Matching powers in a factorization for a hindered plane rotor

(a) A plane rotor has H = −d²/dθ² + V with V = −1 + (1/2) cos θ − (9/8) cos 2θ + (1/2) cos 3θ − (1/8) cos 4θ, on 2π-periodic functions and in units of its rotational constant. E₀ is its lowest energy. Choose the factorization so as to cancel as much of V as possible. Does it give E₀ exactly?
(b) As in (a), with V = −13/8 − (17/8) cos 2θ + cos 3θ − (1/2) cos 4θ.

Bounds are rounded outwards (lower ones down, upper ones up). Gaps and percentages come from the rounded numbers as printed.

(a) The ground state has no node, so work among states even in θ. With c = cos θ ∈ [−1, 1], V = −c⁴ + 2c³ − 5c²/4 − c.

For real W(θ), integrating ‖ψ′ + Wψ‖² by parts gives H = A†A + U, with A = d/dθ + W and U = V + W′ − W². As A†A ≥ 0, E₀ ≥ inf U, and a number lies under U if the difference can be written with no negative term. Take W = (ac + b) sin θ, and cancel the coefficients in U of
  c⁴: a² − 1 = 0, take a = 1
  c³: 2ab + 2 = 2b + 2 = 0, so b = −1

With W = (c − 1) sin θ,
  W′ = 2c² − c − 1 and W² = −c⁴ + 2c³ − 2c + 1
  U = 3c²/4 − 2
  U + 2 = 3c²/4 ≥ 0
so E₀ ≥ −2, though not with equality, as U isn't constant.

It pays to cancel less. For W = (5c/4 − 1/2) sin θ,
  W′ = 5c²/2 − c/2 − 5/4 and W² = −25c⁴/16 + 5c³/4 + 21c²/16 − 5c/4 + 1/4
  U = 9c⁴/16 + 3c³/4 − c²/16 − c/4 − 3/2
  U + 25/16 = 9c⁴/16 + 3c³/4 − c²/16 − c/4 + 1/16 = (9/16)(c − 1/3)²(c + 1)² + c²/16 ≥ 0
so E₀ ≥ −25/16 > −1.563.

Upper bound. The mean energy of any trial state is at least E₀. Take ψ = 1 − c, so that ψ′ = sin θ. Averaging over the normalized measure, ⟨cⁿ⁺²⟩/⟨cⁿ⟩ = (n + 1)/(n + 2) and odd moments vanish, so ⟨c²⟩ = 1/2, ⟨c⁴⟩ = 3/8 and ⟨c⁶⟩ = 5/16. Then
  norm = ⟨c² − 2c + 1⟩ = 1/2 + 1 = 3/2
  kinetic = ⟨−c² + 1⟩ = −1/2 + 1 = 1/2
  potential = ⟨−c⁶ + 4c⁵ − 25c⁴/4 + 7c³/2 + 3c²/4 − c⟩ = −5/16 − 75/32 + 3/8 = −73/32
and E₀ ≤ (1/2 − 73/32)/(3/2) = −19/16 < −1.187.

A more flexible state does better. Take ψ = 1 − c + c², so that ψ′ = (1 − 2c) sin θ. With ⟨c⁸⟩ = 35/128 as well,
  norm = ⟨c⁴ − 2c³ + 3c² − 2c + 1⟩ = 3/8 + 3/2 + 1 = 23/8
  kinetic = ⟨−4c⁴ + 4c³ + 3c² − 4c + 1⟩ = −3/2 + 3/2 + 1 = 1
  potential = ⟨−c⁸ + 4c⁷ − 33c⁶/4 + 19c⁵/2 − 27c⁴/4 + 3c³/2 + 3c²/4 − c⟩ = −35/128 − 165/64 − 81/32 + 3/8 = −641/128
and E₀ ≤ (1 − 641/128)/(23/8) = −513/368 < −1.394.

So −1.563 ≤ E₀ ≤ −1.394, a gap of 9.4% of the zero-point energy (1.80). Numerically (uncertified) E₀ ≈ −1.4539. On the same scale the lower bounds −2.000 and −1.563 miss it by 30% and 6.1%, and the upper bounds −1.187 and −1.394 by 15% and 3.3%.

(b) With c = cos θ ∈ [−1, 1], V = −4c⁴ + 4c³ − c²/4 − 3c.

Take W = (ac + b) sin θ, and cancel the coefficients in U of
  c⁴: a² − 4 = 0, take a = 2
  c³: 2ab + 4 = 4b + 4 = 0, so b = −1

With W = (2c − 1) sin θ,
  W′ = 4c² − c − 2 and W² = −4c⁴ + 4c³ + 3c² − 4c + 1
  U = 3c²/4 − 3
  U + 3 = 3c²/4 ≥ 0
so E₀ ≥ −3, though not with equality, as U isn't constant.

It pays to cancel less. For W = (13c/6 − 2c²/3) sin θ,
  W′ = −2c³ + 13c²/3 + 4c/3 − 13/6 and W² = −4c⁶/9 + 26c⁵/9 − 17c⁴/4 − 26c³/9 + 169c²/36
  U = 4c⁶/9 − 26c⁵/9 + c⁴/4 + 44c³/9 − 11c²/18 − 5c/3 − 13/6
  U + 8/3 = (c − 5/12)²[(c + 7/8)²[(1 − c)(77/27 − 4c/9) + 281/432] + (901c/7776 + 94925/746496)] + (1/64)(c + 865/972)² + 17/944784 ≥ 0
so E₀ ≥ −8/3 > −2.67.

Upper bound. Take ψ = 1 + 58c, so that ψ′ = −58 sin θ. Averaging over the normalized measure, ⟨cⁿ⁺²⟩/⟨cⁿ⟩ = (n + 1)/(n + 2) and odd moments vanish, so ⟨c²⟩ = 1/2, ⟨c⁴⟩ = 3/8 and ⟨c⁶⟩ = 5/16. Then
  norm = ⟨3364c² + 116c + 1⟩ = 1682 + 1 = 1683
  kinetic = ⟨−3364c² + 3364⟩ = −1682 + 3364 = 1682
  potential = ⟨−13456c⁶ + 12992c⁵ − 381c⁴ − 10117c³ − 1393c²/4 − 3c⟩ = −4205 − 1143/8 − 1393/8 = −4522
and E₀ ≤ (1682 − 4522)/1683 = −2840/1683 < −1.68.

A more flexible state does better. Take ψ = 1 − c + 2c², so that ψ′ = (1 − 4c) sin θ. With ⟨c⁸⟩ = 35/128 as well,
  norm = ⟨4c⁴ − 4c³ + 5c² − 2c + 1⟩ = 3/2 + 5/2 + 1 = 5
  kinetic = ⟨−16c⁴ + 8c³ + 15c² − 8c + 1⟩ = −6 + 15/2 + 1 = 5/2
  potential = ⟨−16c⁸ + 32c⁷ − 37c⁶ + 17c⁵ − 5c⁴/4 − 21c³/2 + 23c²/4 − 3c⟩ = −35/8 − 185/16 − 15/32 + 23/8 = −433/32
and E₀ ≤ (5/2 − 433/32)/5 = −353/160 < −2.20.

So −2.67 ≤ E₀ ≤ −2.20, a gap of 16% of the zero-point energy (2.85). Numerically (uncertified) E₀ ≈ −2.399. On the same scale the lower bounds −3.00 and −2.67 miss it by 21% and 9.5%, and the upper bounds −1.68 and −2.20 by 25% and 7.0%.